Weighted clusters for the spin-1/2 Heisenberg model on a six-coordinated tetragonal net, J = (1, 0.3)

Spins 1/2 sit on an infinite six-coordinated tetragonal net. Its 3D cell has four sites (A1 to A4), and A2(0,0,1) is A2 shifted by (0,0,1) cells. Each cell's twelve bonds form two symmetry classes:
class 1, J₁ = 1: A1–A2, A1–A2(0,0,1), A1–A4, A1–A4(1,1,0), A2–A3, A2–A3(0,1,0), A3–A4, A3–A4(1,0,−1) (making a connected net)
class 2, J₂ = 0.3: A1–A3(0,1,0), A1–A3(1,1,0), A2–A4(0,0,−1), A2–A4(1,0,−1) (making chains)
H = Σ J Sᵢ·Sⱼ counts each bond once, with ħ = 1. Bound the ground-state energy per site, e.

Bounds are rounded outwards (lower ones down, upper ones up), and a tiny safety margin can shift even round values. Unless stated otherwise, gaps and percentages come from the printed numbers.

Let c₁, c₂ be the means of ⟨S·S⟩ over each class. Then e = 2c₁ + 0.3 c₂. Adding angular momenta shows 4c₁ ≥ −3/2 on a four-arm star (A1, A2, A4, A2(0,0,1), A4(1,1,0)) and 2c₁ + c₂ ≥ −3/4 on a triangle (A1, A2, A3(0,1,0)). Multiplying by 0.35 and 0.3 and summing gives e ≥ −0.7500.

Any state bounds e from above. These repeat a unit along the given cell vectors, perhaps with commuting or disjoint gates on top, so that interval arithmetic can evaluate them on the infinite lattice.
optimized unit | repeated by | e ≤
four unentangled spins | (1,0,0) (0,1,0) (0,0,1) | −0.425 + 10⁻⁶
four spins with 12 commuting gates exp(−iθSᶻSᶻ), one a bond, in local axes | (1,0,0) (0,1,0) (0,0,1) | −0.5807
one 16-site cluster | (2,1,−1) (1,−1,0) (0,1,1) | −0.5444
one 16-site cluster joined by four 4-site gates | (2,0,−2) (1,1,1) (0,1,0) | −0.5943

For Anderson's cluster bound, spread one cell's total couplings, 8 for c₁ and 1.2 for c₂, over the matching terms in a cluster, to make an operator W. Averaged over its symmetry copies, ⟨W⟩ = 4e in the ground state, so e ≥ λ/4 for its lowest eigenvalue λ. The weights can be tuned, and other terms added with weights that cancel over equivalent places, since neither changes that average. These are six of 49 clusters tried with tuned weights, each the best trade-off of bound and simplicity in its size range, except III, picked as a weaker contrast:
I, A1 with four of its six neighbours: A1, A4, A2(0,0,1), A2, A4(1,1,0)
II, A1 with its six neighbours: A1, A2, A4(1,1,0), A3(0,1,0), A3(1,1,0), A4, A2(0,0,1)
III, a class-1 square with four of its twelve neighbours: A1, A2, A3, A4, A2(0,0,1), A3(0,1,0), A1(−1,−1,0), A4(1,0,−1)
IV, a class-1 bond with eight of its nine neighbours and one further site: A1, A2, A3(0,1,0), A3, A4, A4(1,0,−1), A2(0,0,1), A1(0,0,−1), A4(0,0,−1), A4(1,1,0), A4(1,1,−1)
V, a triangle with ten of its twelve neighbours: A1, A2, A3(0,1,0), A4, A4(1,1,−1), A3, A1(0,0,−1), A4(0,0,−1), A4(1,0,−1), A2(0,1,0), A2(0,0,1), A4(0,1,0), A4(1,1,0)
VI, a class-1 bond with its nine neighbours and three further sites: A1, A2, A3(0,1,0), A3, A4, A4(1,0,−1), A2(0,0,1), A3(1,1,0), A4(1,1,0), A1(0,0,−1), A4(0,0,−1), A4(1,1,−1), A2(1,0,0), A3(0,1,1)

The table has certified lower bounds on e, with the number of free weights in brackets. The gap is from a row's best bound to the best trial state's energy, relative to that energy's magnitude, 0.5943.
cluster | sites | bonds by class | equal weights | tuned weights | added pair terms | added four-site terms | gap | seconds
I | 5 | 4+1 | −0.7251 | −0.6778 (1) | none free | none free | 14% | <0.1
II | 7 | 6+3 | −0.8461 | −0.6757 (3) | none free | none free | 14% | 0.1
III | 8 | 8+4 | −0.8156 | −0.7386 (1) | none free | none free | 24% | 0.2
IV | 11 | 12+4 | −0.7316 | −0.6643 (14) | −0.6468 (36) | not run | 8.8% | 3
V | 13 | 14+5 | −0.6956 | −0.6543 (8) | −0.6426 (21) | not run | 8.1% | 4
VI | 14 | 16+6 | −0.7778 | −0.6632 (20) | −0.6442 (64) | not run | 8.4% | 36
On V, tuned weights close 41% of the gap from −0.6956 and added pair terms 12%. The 7 sites of II beat the 8 of III by 0.0629.

Number the sites of V from 1 to 13. Each row's terms share its weight evenly.
for | terms | equal weight | mean in a ground state of that W | tuned weight
c₁ | 1–2, 2–3 | 8/7 | −0.287 | 2.58
c₁ | 1–4, 3–5 | 8/7 | −0.331 | 1.16
c₁ | 1–11, 3–10 | 8/7 | −0.405 | 1.22
c₁ | 1–13, 3–12 | 8/7 | −0.411 | 0.98
c₁ | 2–6, 2–7 | 8/7 | −0.294 | 1.5
c₁ | 4–6, 5–7 | 8/7 | −0.422 | 0.22
c₁ | 6–9, 7–8 | 8/7 | −0.477 | 0.34
c₂ | 1–3 | 0.24 | 0.097 | 0.23
c₂ | 2–8, 2–9 | 0.48 | 0.201 | 0.28
c₂ | 4–11, 5–10 | 0.48 | 0.208 | 0.69
Equal weights let c₁ be −0.477 on 6–9 but −0.287 on the equivalent 1–2. Tuning gives these two terms the weights 0.17 and 1.3, and both means become −0.351 in a mixture of the tuned W's lowest states. For total Sᶻ = 1/2, 3/2, 5/2, 7/2, 9/2, W's lowest levels are −2.6171, −2.6171, −2.6171, −2.3120, −1.7599, and no other sector goes below the least of them. With these rounded weights, interval Cholesky factorization proves W ≥ −2.6171, so e ≥ −0.6543.

That optimum still tells apart operators that the lattice makes equivalent. Added terms equalize the sets (a), (b) and (c) in turn, each the best of up to four tried, using seven of the 13 further free weights.
set | added terms | mean just before its turn | weight
(a) | S·S on 1–7, 3–6 | 0.195 | 0.557
(a) | S·S on 2–10, 2–11 | 0.172 | −0.96
(a) | S·S on 4–9, 5–8 | 0.218 | 0.083
(a) | S·S on 4–13, 5–12 | 0.220 | 0.32
(b) | S·S on 1–6, 3–7 | 0.213 | 0.084
(b) | S·S on 2–4, 2–5 | 0.192 | −0.416
(b) | S·S on 10–12, 11–13 | 0.243 | 0.332
(c) | S·S on 1–5, 3–4 | −0.165 | 0.085
(c) | S·S on 1–9, 3–8 | −0.137 | 0.189
(c) | S·S on 6–11, 7–10 | −0.230 | −0.274
The ten earlier weights are now 2.861, 0.967, 0.953, 0.951, 1.94, 0.07, 0.258, 0.332, 0.334, 0.534. With this rounding, W ≥ −2.5811, so e ≥ −0.6453, a gain of 0.009. With unrounded weights, the three steps bring 27%, 40% and 33% of the gain. The table's −0.6426 comes from a separate certificate, with all 21 free weights tuned to seven decimals.

The best lower bound is the table's entry for V with added pair terms, whose certificate isn't printed. So −0.6426 ≤ e ≤ −0.5943, which is 0.1693 to 0.2176 below the unentangled state's −0.425. Diagonalizing 20 sites with periods (2,1,−1) (1,0,1) (1,−1,−1) gives an uncertified −0.6315.
uncertified mean | optimum of cluster V | best trial state | difference × coefficient in e
c₁ | −0.3458 | −0.3226 | 0.0464
c₂ | 0.1638 | 0.1696 | 0.0017
The last column adds up to 0.0481, which differs from cluster V's gap of 0.0483 owing to rounding.

Retuning cluster V, without added terms, at other values of J₂ gives these bounds, beside its uncertified means:
J₂ | e ≥ | c₁ | c₂
−0.3 | −0.7679 | −0.35 | 0.21
−0.1 | −0.7269 | −0.35 | 0.20
0.1 | −0.6885 | −0.35 | 0.18
0.5 | −0.6280 | −0.34 | 0.10
0.7 | −0.6191 | −0.31 | −0.004
1.1 | −0.6777 | −0.15 | −0.33
Used as a trial state at another J₂, the original ground state has energy e + (c₂)(J₂ − 0.3), which can't be below that row's bound. Since e ≤ −0.5943, J₂ = 0.7 gives c₂ ≥ (−0.6191 + 0.5943)/0.4 ≥ −0.062.